NH⁷⁺ at a bond length of 0.15: a lower bound from the local energy, built term by term

An electron moves around two fixed nuclei on the z axis: A, of charge 7, at z = −0.075, and B, of charge 1, at z = 0.075. Its distances are a from A and b from B. E is the ground-state energy. In atomic units, without the constant Coulomb energy between A and B,
  H = −∇²/2 + V, with V = −7/a − 1/b.
A large variational calculation gives E ≈ −29.6834 (computed), and the continuum starts at 0. The task is to prove a lower bound without a basis set.

Use the prolate spheroidal coordinates λ = 20(a + b)/3 and μ = 20(a − b)/3, and let p = λ² − μ², so that λ ≥ 1, −1 ≤ μ ≤ 1 and V = 80μ/p − 320λ/(3p). The lowest state is unique and has no nodes, so it is a function of λ and μ. With Δ = ∇²,
  |∇λ|² = 1600(λ² − 1)/(9p), |∇μ|² = 1600(1 − μ²)/(9p), ∇λ·∇μ = 0, Δλ = 3200λ/(9p), Δμ = −3200μ/(9p).

The local energy of φ = exp(−S) is
  W = Hφ/φ = V + ΔS/2 − |∇S|²/2.
For any state ψ of this form, integration by parts gives ⟨ψ|H − W|ψ⟩ = ∫|∇ψ − ψ∇φ/φ|²/2 ≥ 0, so E ≥ inf W (Barta's inequality). Here S must be finite inside the region. It may have cusps, but no kink across a surface, which would add a delta function to W. W is concave in the coefficients of S, so optimizing them is a convex problem with one constraint for each configuration, and only a few constraints are active. Adding a multiple of f to S changes W at the rate Δf/2 − ∇S·∇f. It can raise the best bound by at most its coefficient times the sum of these rates, weighted by the active constraints' Lagrange multipliers. Limits are for ε → 0⁺. Where W diverges, the constraint is that its leading coefficient is not negative, and the rates are those of that coefficient. The rates use the printed coefficients. Multipliers and optimized values are only computed. The multipliers add up to 1, apart from those where W diverges, and negligible ones are left out. “Proved” means that W ≥ the bound, with its denominators cleared, was verified rigorously for all configurations by Bernstein subdivision. Proved bounds are rounded down, and the gaps and their percentages come from the bounds and E as printed.

Start with S = αλ + βμ, for which
  W = −800α²(λ² − 1)/(9p) − 800β²(1 − μ²)/(9p) + 320(5α − 3)λ/(9p) + 80(9 − 20β)μ/(9p).
With β = 0.45 and α = 0.6, E ≥ −32 is proved, which leaves a gap of 2.3 to the computed E.
At the optimum, the active constraints are:
  (1) λ = 6, μ = 1 (on the axis, 0.38 from B): W = −800α²/9 + 640α/21 − 320β/63 − 16, multiplier 1
  (2) λ = 1, μ = ε − 1 (at A): εW → 800α/9 + 800β/9 − 280/3, multiplier 0.46
  (3) λ = 1 + ε, μ = 1 (at B): εW → 800α/9 − 800β/9 − 40/3, multiplier 0.4
Constraint (1) lies on μ = 1, where
  W = −800α²/9 + 80(9 − 20β)/(9(λ² − 1)) + 320(5α − 3)λ/(9(λ² − 1)).

Each new term comes from a scan of simple ones, with constants sized from the variational wave function. Every candidate in turn is added, with all the coefficients roughly optimized, and one is picked by how much of the gap it closes, with a penalty for a long Δf. The other candidates shown are sampled afterwards, favouring those that gain, but leaving out any that beat it or nearly tie. Pairs of the candidates shown are tried too, though some may be skipped. A pair is kept only if it looks clearly better than those tried that include the term picked and have no tiny coefficient. The search also tries dropping a term that it added earlier, or changing any constant in it. These tries are reported only when they are adopted.

Round 1. About 45 candidates are tried for a term γf, including these:
  f = μ²/(1 + μ²), Δf = (3200(1 − 3μ²)/(1 + μ²) + 3200(7μ⁴ − 5μ²)/(1 + μ²)² + 12800(μ⁴ − μ⁶)/(1 + μ²)³)/(9p).
  f = ln(1 + μ²), Δf = (3200(1 − 3μ²)/(1 + μ²) + 6400(μ⁴ − μ²)/(1 + μ²)²)/(9p).
  f = λμ, Δf = 0.
  f = ln(10 + λ − μ), Δf = (3200(λ + μ)/(10 + λ − μ) + 1600(μ² − λ²)/(10 + λ − μ)²)/(9p).
  f = ln(3 + λ − μ), Δf = (3200(λ + μ)/(3 + λ − μ) + 1600(μ² − λ²)/(3 + λ − μ)²)/(9p).
  f = ln(4 − μ), Δf = (3200μ/(4 − μ) − 1600(1 − μ²)/(4 − μ)²)/(9p).
With all the coefficients optimized again:
  f | rates at (1), (2), (3) | weighted sum | best γ | bound
  μ²/(1 + μ²) | −2.5, −44, −44 | −40 | −0.047 | −30.85
  ln(1 + μ²) | −5.1, −89, −89 | −82 | −0.034 | −30.36
  λμ | −110, 0, 0 | −110 | no gain (meaning under about 1% of what is left to gain)
  ln(10 + λ − μ) | −5.1, 0, 18 | 2.1 | no gain
  ln(3 + λ − μ) | −10, 0, 59 | 14 | no gain
  ln(4 − μ) | 1.7, −18, 30 | 5.4 | 0.67 | −29.98
Keep ln(4 − μ), so that S = αλ + βμ + γ ln(4 − μ).
With γ = 0.67, β = 0.6265 and α = 0.57, E ≥ −29.99 is proved, which leaves a gap of 0.31.
At the optimum, the active constraints are:
  (1) λ = 2.22, μ = −0.76 (0.11 from A): multiplier 0.54
  (2) λ = 2.2, μ = 0.32 (0.14 from B): multiplier 0.46

Round 2. About 45 candidates are tried for a term δf, including these:
  f = λ/(3 + λ), Δf = 3200(1 + 3λ)/(3(3 + λ)³(λ² − μ²)).
  f = μ/(1 + λ), Δf = (−3200μ/(1 + λ) − 3200λμ/(1 + λ)² + 3200μ(λ² − 1)/(1 + λ)³)/(9p).
  f = 1/λ, Δf = −3200/(9λ³p).
  f = μ/λ, Δf = −3200(μ/λ³ + μ/λ)/(9p).
With all the coefficients optimized again:
  f | rates at (1), (2) | weighted sum | best δ | bound
  λ/(3 + λ) | −3.5, −3.0 | −3.3 | −0.087 | −29.702
  μ/(1 + λ) | 3.3, −7.0 | −1.4 | −0.016 | −29.966
  1/λ | 15, 13 | 14 | 0.011 | −29.836
  μ/λ | −1.1, −8.0 | −4.3 | −0.0060 | −29.957
Keep λ/(3 + λ), so that S = αλ + βμ + γ ln(4 − μ) + δλ/(3 + λ).
With δ = −0.087, γ = 0.65, β = 0.62138 and α = 0.57575, E ≥ −29.7022 is proved, which leaves a gap of 0.019.
At the optimum, the active constraints are:
  (1) λ = 5.05, μ = −0.77 (0.32 from A): multiplier 0.441
  (2) λ = 1.66, μ = 0.32 (0.10 from B): multiplier 0.29
  (3) λ = 1.65, μ = −0.77 (0.066 from A): multiplier 0.26
  (4) λ = 5, μ = 0 (in the midplane): multiplier 0.009

Round 3. About 45 candidates are tried for a term ηf, including these:
  f = ln(λ), Δf = 1600(1/λ² + 1)/(9p).
  f = ln(1.5 − μ), Δf = (3200μ/(1.5 − μ) − 1600(1 − μ²)/(1.5 − μ)²)/(9p).
  f = μ²/(0.3 + μ²), Δf = (3200(1 − 3μ²)/(0.3 + μ²) + 3200(7μ⁴ − 5μ²)/(0.3 + μ²)² + 12800(μ⁴ − μ⁶)/(0.3 + μ²)³)/(9p).
  f = ln(1 + μ²).
With all the coefficients optimized again:
  f | rates at (1), (2), (3), (4) | weighted sum | best η | bound
  ln(λ) | −16, 5.7, 7.9, −16 | −3.5 | −0.0029 | −29.6939
  ln(1.5 − μ) | −2.1, 19, −24, 0.60 | −1.7 | −0.0038 | −29.6963
  μ²/(0.3 + μ²) | −4.2, −59, −49, 24 | −31 | −0.000033 | −29.7008
  ln(1 + μ²) | −3.5, 16, −41, 7.1 | −7.5 | −0.00024 | −29.7004
Keep ln(λ), so that S = αλ + βμ + γ ln(4 − μ) + δλ/(3 + λ) + η ln(λ).
With η = −0.0029, δ = −0.074, γ = 0.65, β = 0.62136 and α = 0.57548, E ≥ −29.6942 is proved, which leaves a gap of 0.011.
At the optimum, the active constraints are:
  (1) λ = 3.6, μ = 0.3 (0.25 from B): multiplier 0.651
  (2) λ = 1.55, μ = −0.77 (0.059 from A): multiplier 0.19
  (3) λ = 1.56, μ = 0.32 (0.093 from B): multiplier 0.14
  (4) λ = 1, μ = −0.77 (between A and B, 0.017 from A): multiplier 0.01
  (5) λ = 4, μ = −0.8 (0.24 from A): multiplier 0.008
  (6) λ = 1, μ = 0.3 (between A and B, 0.053 from B): multiplier 0.001
Constraint (4) lies on λ = 1, where
  W = 20(80α + 15δ + 80η − 48)/(9(1 − μ²)) + 80(9 − 20β)μ/(9(1 − μ²)) + 1600γμ/(9(1 − μ²)(4 − μ)) − 800γ/(9(4 − μ)²) − 800(β − γ/(4 − μ))²/9.

Round 4. About 35 candidates are tried for a term ζf, including these:
  f = ln(1 + μ²).
  f = μ³, Δf = 3200(μ − 2μ³)/(3p).
  f = ln(10 + λ²), Δf = (3200(3λ² − 1)/(10 + λ²) + 6400(λ² − λ⁴)/(10 + λ²)²)/(9p).
  f = ln(1.5 − μ).
  f = 1/λ², Δf = 3200(1/λ² − 3/λ⁴)/(9p).
  f = μ²/(0.3 + μ²).
The rates are left out, because not all their weighted sums are reliable.
With all the coefficients optimized again:
  f | best ζ | bound
  ln(1 + μ²) | −0.00024 | −29.6928
  μ³ | 0.000080 | −29.6934
  ln(10 + λ²) | −0.0011 | −29.6934
  ln(1.5 − μ) | −0.0038 | −29.6886
  1/λ² | no gain
  μ²/(0.3 + μ²) | −0.000033 | −29.6931
Keep ln(1.5 − μ), so that S = αλ + βμ + γ ln(4 − μ) + δλ/(3 + λ) + η ln(λ) + ζ ln(1.5 − μ).
With ζ = −0.0038, η = −0.0029, δ = −0.0743, γ = 0.669, β = 0.62394 and α = 0.57543, E ≥ −29.6889 is proved, which leaves a gap of 0.0055.

In all, S = 0.57543λ + 0.62394μ + 0.669 ln(4 − μ) − 0.0743λ/(3 + λ) − 0.0029 ln(λ) − 0.0038 ln(1.5 − μ)
gives E ≥ −29.6889. The gap is 0.24% of the first one, and 0.019% of the binding energy. Optimized, all the terms give −29.6886, and leaving out one that was added earlier would give:
  without ln(4 − μ): −30.02
  without λ/(3 + λ): −29.755
  without ln(λ): −29.6963